The hyperfine ground state of an organic radical with 13 nuclei

A spin 1/2, S₁, has H = Σ A S₁·I (model values, MHz) with 1 × ¹³C (I = 1/2, A = 24), 4 × ¹H (I = 1/2, A = 10), 2 × ¹⁴N (I = 1, A = −2), 2 × ¹⁴N (I = 1, A = −3), 2 × ¹³C (I = 1/2, A = −5) and 2 × ¹H (I = 1/2, A = −60). Bound the lowest energy E₀.

Bounds are rounded outwards (lower ones down, upper ones up), term by term in the sums for δ. Errors come from the printed bounds.

E₀ is at least the sum of the minima of H's parts, and for spins a ≤ b a dot product lies between −a(b+1) and ab. Nucleus by nucleus, E₀ ≥ −24×(1/2)×(1/2 + 1) − 4×10×(1/2)×(1/2 + 1) − 2×2×(1/2)×1 − 2×3×(1/2)×1 − 2×5×(1/2)×(1/2) − 2×60×(1/2)×(1/2) = −85.5.

Call the groups' total spins S₂ to S₇. A star of bonds has no sign problem, so by Perron–Frobenius the ground state has each at its largest size, K = 1/2 for S₂, 4×1/2 = 2 for S₃, 2×1 = 2 for S₄, 2×1 = 2 for S₅, 2×1/2 = 1 for S₆ and 2×1/2 = 1 for S₇. Lieb–Mattis gives its total spin, S = |1/2 + 2 − 2 − 2 − 1 − 1 − 1/2| = 4. The collinear state gives E₀ ≤ −(1/2)×(24×1/2 + 10×2 + 2×2 + 3×2 + 5×1 + 60×1) = −53.5, and group by group E₀ ≥ −24×(1/2)×(1/2 + 1) − 10×(1/2)×(2 + 1) − 2×(1/2)×2 − 3×(1/2)×2 − 5×(1/2)×1 − 60×(1/2)×1 = −70.5.

Slice the couplings into nested layers, each with one coupling to a sum of spins S(…):
  14 S₁·S₂ ≥ −14×(1/2)×(1/2 + 1) = −10.5
  10 S₁·S(2,3) ≥ −10×(1/2)×(5/2 + 1) = −17.5
  −2 S₁·S₄ ≥ −2×(1/2)×2 = −2
  −3 S₁·S₅ ≥ −3×(1/2)×2 = −3
  −5 S₁·S₆ ≥ −5×(1/2)×1 = −2.5
  −60 S₁·S₇ ≥ −60×(1/2)×1 = −30
So E₀ ≥ −65.5.

The negative couplings give at least −37.5, and the positive ones can be treated better. For spin 1/2 and A > 0 the ground state has every group up and the central spin down, mixed with single flip-flops. Its energy is −ΣAK/2 − δ, where the secular equation reads δ = Σ A²K/(2ΣAK + 2δ − A). Here 2ΣAK = 64 and A²K = 24²×1/2 = 288, 10²×2 = 200. The right side falls with δ, so upper and lower bounds alternate, starting from half the largest A:
  δ ≤ 12 gives δ ≥ 288/64 + 200/78 ≥ 4.5 + 2.564 = 7.064
  δ ≥ 7.064 gives δ ≤ 288/54.128 + 200/68.128 ≤ 5.321 + 2.936 = 8.257
  δ ≤ 8.257 gives δ ≥ 288/56.514 + 200/70.514 ≥ 5.096 + 2.8363 = 7.9323
  δ ≥ 7.9323 gives δ ≤ 288/55.8646 + 200/69.8646 ≤ 5.1554 + 2.8627 = 8.0181
So E₀ ≥ −37.5 − (64/4 + 8.0181) = −61.5181.

From above, couple spins of sizes a and b to c (a ⊗ b → c), step by step. In a coupled state Sᵢ acts as gᵢS(X) (projection theorem), with g = 1 at first. Joining X to Y adds the energy G times the product S(X)·S(Y), where G = Σ A gᵢgⱼ over the bonds between them:
  Align S(1,6,7) to 5/2: g = 1/5 for spin 1/2 and 2/5 for spin 1, inner bonds −5×0.5 − 60×0.5 = −32.5.
  S(1,6,7) with S₂, 5/2 ⊗ 1/2 → 2: product (6 − 8.75 − 0.75)/2 = −1.75, G = 24×(1/5) = 4.8, energy −8.4; g scales by (8.75 − 1.75)/6 = 7/6 and −1/6.
  S(1,2,6,7) with S₅, 2 ⊗ 2 → 4: product (20 − 6 − 6)/2 = 4, G = −3×(7/30) = −0.7, energy −2.8; g scales by 1/2 and 1/2.
  S(1,2,5,6,7) with S₃, 4 ⊗ 2 → 2: product (6 − 20 − 6)/2 = −10, G = 10×(7/60) = 7/6, energy −35/3; g scales by (20 − 10)/6 = 5/3 and −2/3.
  S(1,2,3,5,6,7) with S₄, 2 ⊗ 2 → 4: product (20 − 6 − 6)/2 = 4, G = −2×(7/36) = −7/18, energy −14/9.
So E₀ ≤ −32.5 − 8.4 − 2.8 − 35/3 − 14/9 = −5123/90, with S = 4.

Diagonalizing 246 states certifies −58.846 ≤ E₀ ≤ −58.845 MHz. Measured from the upper end, and relative to the 5.345 that it gains below the collinear state, the errors are 499% for nuclei, 218% for groups, 125% for layers, 50% for δ and 36% for the coupled state. At total Sᶻ = 4, ⟨Sᶻ⟩ ≈ 0.341 for S₁, −0.327 for S₂, −1.482 for S₃, 1.942 for S₄, 1.896 for S₅, 0.906 for S₆ and 0.725 for S₇, which add up to it apart from rounding.